Do 6dσ and 6fπ cross in BLi⁷⁺?

An electron in ℝ³ has H = −½Δ − 5/r_A − 3/r_B in atomic units, with A and B fixed R apart. In ξ = (r_A+r_B)/R and η = (r_B−r_A)/R, the level 6dσ has axial angular momentum m = 0, 3 nodes in ξ and 2 nodes in η, and 6fπ has m = 1, 2 nodes in ξ and 2 nodes in η (the names are those of the united atom). Are their energies E(R) ever equal?

Bounds are rounded outwards (lower ones down, upper ones up). The column "apart by at least" and the percentage come from the printed bounds.

6dσ starts from charge 8's 6d as −8/9 − (16/189)R². 4sσ, 5pσ and 6dσ never cross, so at large R they end at −25/32 (n = 4 on A), −1/2 (n = 5 on A) and −25/72 (n = 6 on A), 6dσ with parabolic numbers n₁ = 3, n₂ = 2. There it is about −25/72 − 3/R + 27/(5R²).
6fπ starts from charge 8's 6f as −8/9 − (4/189)R². 4pπ, 5dπ and 6fπ never cross, so at large R they end at −25/32 (n = 4 on A), −1/2 (n = 5 on A) and −25/72 (n = 6 on A), 6fπ with parabolic numbers n₁ = 2, n₂ = 2. There it is about −25/72 − 3/R.
These series put 6dσ lower at small R and 6fπ lower at large R.

With E = −2p²/R², 2r_Ar_B(H−E) is the sum of X = −∂(ξ²−1)∂ + m²/(ξ²−1) + p²(ξ²−1) − 8Rξ on ξ > 1 and Y = −∂(1−η²)∂ + m²/(1−η²) + p²(1−η²) − 2Rη on |η| < 1. 6dσ pairs X's fourth eigenvalue α with Y's third β, and 6fπ the third with the third. As α + β grows with p and vanishes at the level, a level is above a trial energy exactly when its α + β > 0 there. On Laguerre and Legendre series, X and Y are diagonal plus a sum of squares. Dropping the squares beyond a cut gives exact floors under α and β, and zeroing the coefficients beyond it gives ceilings.
At R = 2 and p = 1.38, 6dσ has α ≤ −7.8 and β ≤ 7.3, so α + β ≤ −0.5; 6fπ has α ≥ −12.8 and β ≥ 13.1, so α + β ≥ 0.3. So 6dσ < −2(1.38/2)² < 6fπ.
At R = 3.5 and p = 2.34, 6dσ has α ≥ −9.2 and β ≥ 9.6, so α + β ≥ 0.4; 6fπ has α ≤ −15.7 and β ≤ 15.4, so α + β ≤ −0.3. So 6fπ < −2(2.34/3.5)² < 6dσ.
Hence they cross between 2 and 3.5. At 3.5, cuts at N Laguerre and L Legendre terms give:
N | L | 6fπ | 6dσ | apart by at least | time
5 | 4 | [−0.959, −0.896] | [−0.902, −0.868] | overlap | 20 ms
5 | 6 | [−0.9058, −0.9042] | [−0.8846, −0.8769] | 0.0196 | 20 ms
6 | 8 | [−0.9044, −0.9043] | [−0.8826, −0.8825] | 0.0217 | 10 ms

Bisecting [2, 3.5], with cuts that enclose each level to 1/30 of their difference before rounding:
R | 6dσ | 6fπ | lower | N, L (each the larger of the two levels')
3 | [−0.9144, −0.9142] | [−0.9206, −0.9203] | 6fπ | 6, 7
2.5 | [−0.947, −0.946] | [−0.932, −0.931] | 6dσ | 6, 6
2.8 | [−0.9272, −0.9271] | [−0.9258, −0.9256] | 6dσ | 6, 7
2.9 | [−0.9208, −0.9207] | [−0.9233, −0.9231] | 6fπ | 6, 7
2.85 | [−0.92395, −0.92394] | [−0.92447, −0.92446] | 6fπ | 6, 8
2.82 | [−0.92588, −0.92587] | [−0.92523, −0.92520] | 6dσ | 6, 8
2.84 | [−0.92459, −0.92458] | [−0.92472, −0.92471] | 6fπ | 7, 8
2.83 | [−0.92524, −0.92522] | [−0.92497, −0.92496] | 6dσ | 6, 8
2.835 | [−0.924912, −0.924910] | [−0.924842, −0.924839] | 6dσ | 7, 8
A crossing lies in [2.835, 2.84], a range of 0.18%. The product RE falls as R grows, by the virial theorem, so the energy there is between 2.84×(−0.92459)/2.835 ≥ −0.9263 and 2.835×(−0.92491)/2.84 ≤ −0.9232, using long cuts for 6dσ's floor at 2.84 and its ceiling at 2.835.

There, uncertified, 6dσ has kinetic energy 0.742, ⟨ξ⟩ = 2.49 and ⟨η⟩ = −0.29 in its eigenfunctions of X and Y, and 6fπ has 0.855, 2.43 and −0.10, so the slopes differ by 0.113/2.84 ≈ 0.040.

Since RE falls, on a stretch [x, y] the difference 6dσ − 6fπ is at least (y × 6dσ's floor at y − x × 6fπ's ceiling at x)/y:
on [7.14, 8], (7.14×0.756 − 8×0.666)/8 ≥ 0.00873;
on [6.42, 7.14], (6.42×0.785 − 7.14×0.697)/7.14 ≥ 0.00884;
on [5.84, 6.42], (5.84×0.809 − 6.42×0.726)/6.42 ≥ 0.00991;
on [5.37, 5.84], (5.37×0.829 − 5.84×0.753)/5.84 ≥ 0.00928;
on [4.99, 5.37], (4.99×0.845 − 5.37×0.776)/5.37 ≥ 0.00920;
on [4.68, 4.99], (4.68×0.858 − 4.99×0.796)/4.99 ≥ 0.00869;
on [4.43, 4.68], (4.43×0.868 − 4.68×0.813)/4.68 ≥ 0.00863;
on [3.5, 3.552], (3.5×0.904 − 3.552×0.88)/3.552 ≥ 0.0107.
With 6 more such stretches, not shown, that excludes a crossing from 3.5 to 8.